Does a stack of six dielectric layers reflect at every angle up to 90°?

An infinite stack of period 1 has thicknesses d = 0.35, 0.15, 0.1, 0.1, 0.2 and 0.1 and permittivities ε = 10, 16, 10, 8, 16 and 5. Let ν be the period over the vacuum wavelength, and λ = (2πν)². Light that has angle θ in vacuum obeys −(p u′)′ = λ w u, with p = 1 and w = ε − sin²θ for TE waves, or p = 1/ε and w = 1 − sin²θ/ε for TM waves. The first gap runs from ν₁ to ν₂. Is any frequency in it for both polarizations and all θ ≤ 90°?

Bounds are rounded outwards (lower ones down, upper ones up). Percentages come from the printed numbers.

As θ grows w falls, so by min–max every edge rises, and only ν₂ at 0° and ν₁ at 90° matter. At 0° the two polarizations have the same bands, so start there with TE. The edges are the two lowest antiperiodic eigenvalues λⱼ = 1/xⱼ, and by Hadamard's theorem the period's transfer matrix has (2 + tr T)/4 = Π(1 − λxⱼ). A layer with r = d/p, m = wd and φ² = λrm multiplies (u, pu′) by [[cos φ, r sin φ/φ], [−λm sin φ/φ, cos φ]]. The running product T is a power series with exact rational coefficients, shown here cut short and rounded:

through layer | r | m | T₁₁ | T₁₂ | T₂₁ | T₂₂
1 | 0.35 | 3.5 | 1 − 0.6125λ + 0.062526λ² | 0.35 − 0.071458λ | −3.5λ + 0.71458λ² | 1 − 0.6125λ + 0.062526λ²
2 | 0.15 | 2.4 | 1 − 1.3175λ + 0.31686λ² | 0.5 − 0.23533λ | −5.9λ + 2.9586λ² | 1 − 1.6325λ + 0.40008λ²
3 | 0.1 | 1 | 1 − 1.9575λ + 0.68885λ² | 0.6 − 0.42525λ | −6.9λ + 4.5878λ² | 1 − 2.1825λ + 0.72578λ²
4 | 0.1 | 0.8 | 1 − 2.6875λ + 1.2354λ² | 0.7 − 0.66883λ | −7.7λ + 6.4404λ² | 1 − 2.7025λ + 1.1600λ²
5 | 0.2 | 3.2 | 1 − 4.5475λ + 3.5648λ² | 0.9 − 1.4547λ | −10.9λ + 17.846λ² | 1 − 5.2625λ + 4.4210λ²
6 | 0.1 | 0.5 | 1 − 5.6625λ + 5.4723λ² | 1 − 2.0043λ | −11.4λ + 20.396λ² | 1 − 5.7375λ + 5.2838λ²

The full, unrounded product has
(2 + tr T)/4 ≈ 1 − 2.85 λ + 2.689006 λ² − 1.006275 λ³ + 0.2007062 λ⁴ − 0.02484242 λ⁵ + …

The xⱼ are the Green's operator's eigenvalues, all positive, and Newton's identities give its traces sₙ = Σ xⱼⁿ:
s₁ = Σr Σm/4 = 1×11.4/4 = 2.85
s₂ ≈ 2.85 s₁ − 2.689006 × 2 ≈ 2.744488
s₃ ≈ 2.85 s₂ − 2.689006 s₁ + 1.006275 × 3 ≈ 3.176949
s₄ ≈ 2.85 s₃ − 2.689006 s₂ + 1.006275 s₁ − 0.2007062 × 4 ≈ 3.739419
s₅ ≈ 2.85 s₄ − 2.689006 s₃ + 1.006275 s₂ − 0.2007062 s₁ + 0.02484242 × 5 ≈ 4.428418

Since x₁ ≤ s₁, ν₁ ≥ 0.0942 (Lyapunov, Krein). The ratio sₙ/sₙ₋₁ bounds x₁ from below, being a weighted mean of the xⱼ. Likewise the roots of (s₃ − xs₂)(s₅ − xs₄) = (s₄ − xs₃)² are Ritz values, and bound x₁ and x₂ from below. From these s₂ to s₅, x² − 1.61260x + 0.504187 ≈ 0, so x₁ ≥ 1.1883 and x₂ ≥ 0.424. Each leaves less of s₅ for the other: x₁⁵ + x₂⁵ ≤ s₅, with x₂ ≤ x₁, gives x₁ ≤ 1.3459 and x₂ ≤ 1.16. The exact traces confirm all four. Without rounding, in terms of ν = 1/(2π√x), and ending at other traces, against a true gap of about 0.010899 (uncertified, from the roots of 2 + tr T):

last trace | ν₁ | ν₂ | share of the gap proved
1 | ≥ 0.0942 | ≥ 0.133 | none
2 | [0.123, 0.163] | ≥ 0.147 | none
3 | [0.131, 0.148] | ≥ 0.147 | none
4 | [0.134, 0.147] | [0.147, 0.518] | none
5 | [0.1371, 0.1461] | [0.148, 0.245] | 17.4%
6 | [0.1400, 0.1447] | [0.149, 0.166] | 39.5%
7 | [0.14223, 0.14304] | [0.1523, 0.1549] | 85.0%
8 | [0.142579, 0.142672] | [0.15335, 0.15368] | 98.0%
9 | [0.142617, 0.142629] | [0.153499, 0.153541] | 99.7%

For TM at 90°:

through layer | r | m | T₁₁ | T₁₂ | T₂₁ | T₂₂
1 | 3.5 | 0.315 | 1 − 0.55125λ + 0.050646λ² | 3.5 − 0.643125λ | −0.315λ + 0.057881λ² | 1 − 0.55125λ + 0.050646λ²
2 | 2.4 | 0.140625 | 1 − 1.476λ + 0.32986λ² | 5.9 − 2.6918λ | −0.455625λ + 0.19647λ² | 1 − 1.2122λ + 0.26654λ²
3 | 1 | 0.09 | 1 − 1.9766λ + 0.59991λ² | 6.9 − 4.1844λ | −0.545625λ + 0.35116λ² | 1 − 1.7882λ + 0.57165λ²
4 | 0.8 | 0.0875 | 1 − 2.4481λ + 0.95532λ² | 7.7 − 5.8658λ | −0.633125λ + 0.54423λ² | 1 − 2.4269λ + 1.0076λ²
5 | 3.2 | 0.1875 | 1 − 4.7741λ + 3.6489λ² | 10.9 − 16.262λ | −0.820625λ + 1.2119λ² | 1 − 4.1707λ + 2.9949λ²
6 | 0.5 | 0.08 | 1 − 5.2044λ + 4.3532λ² | 11.4 − 18.569λ | −0.900625λ + 1.6108λ² | 1 − 5.0627λ + 4.3852λ²

The full, unrounded product has
(2 + tr T)/4 ≈ 1 − 2.56678125 λ + 2.184584 λ² − 0.7387333 λ³ + 0.1333159 λ⁴ − 0.01494086 λ⁵ + …

s₁ = Σr Σm/4 = 11.4×0.900625/4 = 2.56678125
s₂ ≈ 2.56678125 s₁ − 2.184584 × 2 ≈ 2.219198
s₃ ≈ 2.56678125 s₂ − 2.184584 s₁ + 0.7387333 × 3 ≈ 2.305046
s₄ ≈ 2.56678125 s₃ − 2.184584 s₂ + 0.7387333 s₁ − 0.1333159 × 4 ≈ 2.431428
s₅ ≈ 2.56678125 s₄ − 2.184584 s₃ + 0.7387333 s₂ − 0.1333159 s₁ + 0.01494086 × 5 ≈ 2.577284

From these s₂ to s₅, x² − 1.39193x + 0.350145 ≈ 0, so x₁ ≥ 1.0623 and x₂ ≥ 0.329. Then x₁ ≤ 1.2081 and x₂ ≤ 1.05. The exact traces confirm all four. Without rounding, in terms of ν = 1/(2π√x), and ending at other traces, against a true gap of about 0.009860:

last trace | ν₁ | ν₂ | share of the gap proved
1 | ≥ 0.0993 | ≥ 0.140 | none
2 | [0.130, 0.172] | ≥ 0.155 | none
3 | [0.138, 0.157] | ≥ 0.155 | none
4 | [0.142, 0.155] | [0.155, 0.567] | none
5 | [0.1448, 0.1545] | [0.155, 0.278] | 5.07%
6 | [0.1475, 0.1535] | [0.156, 0.178] | 25.4%
7 | [0.1504, 0.1517] | [0.1595, 0.1627] | 79.1%
8 | [0.15101, 0.15116] | [0.16072, 0.16115] | 97.0%
9 | [0.151075, 0.151091] | [0.160915, 0.160967] | 99.6%

So ν₁ at 90° lies in [0.151075, 0.151091] for TM, and nine traces likewise put it in [0.14878, 0.14880] for TE, against [0.153499, 0.153541] for ν₂ at 0°. Hence 0.151091 < ν < 0.153499 is in the gap throughout, which is 22% of the gap proved at 0°.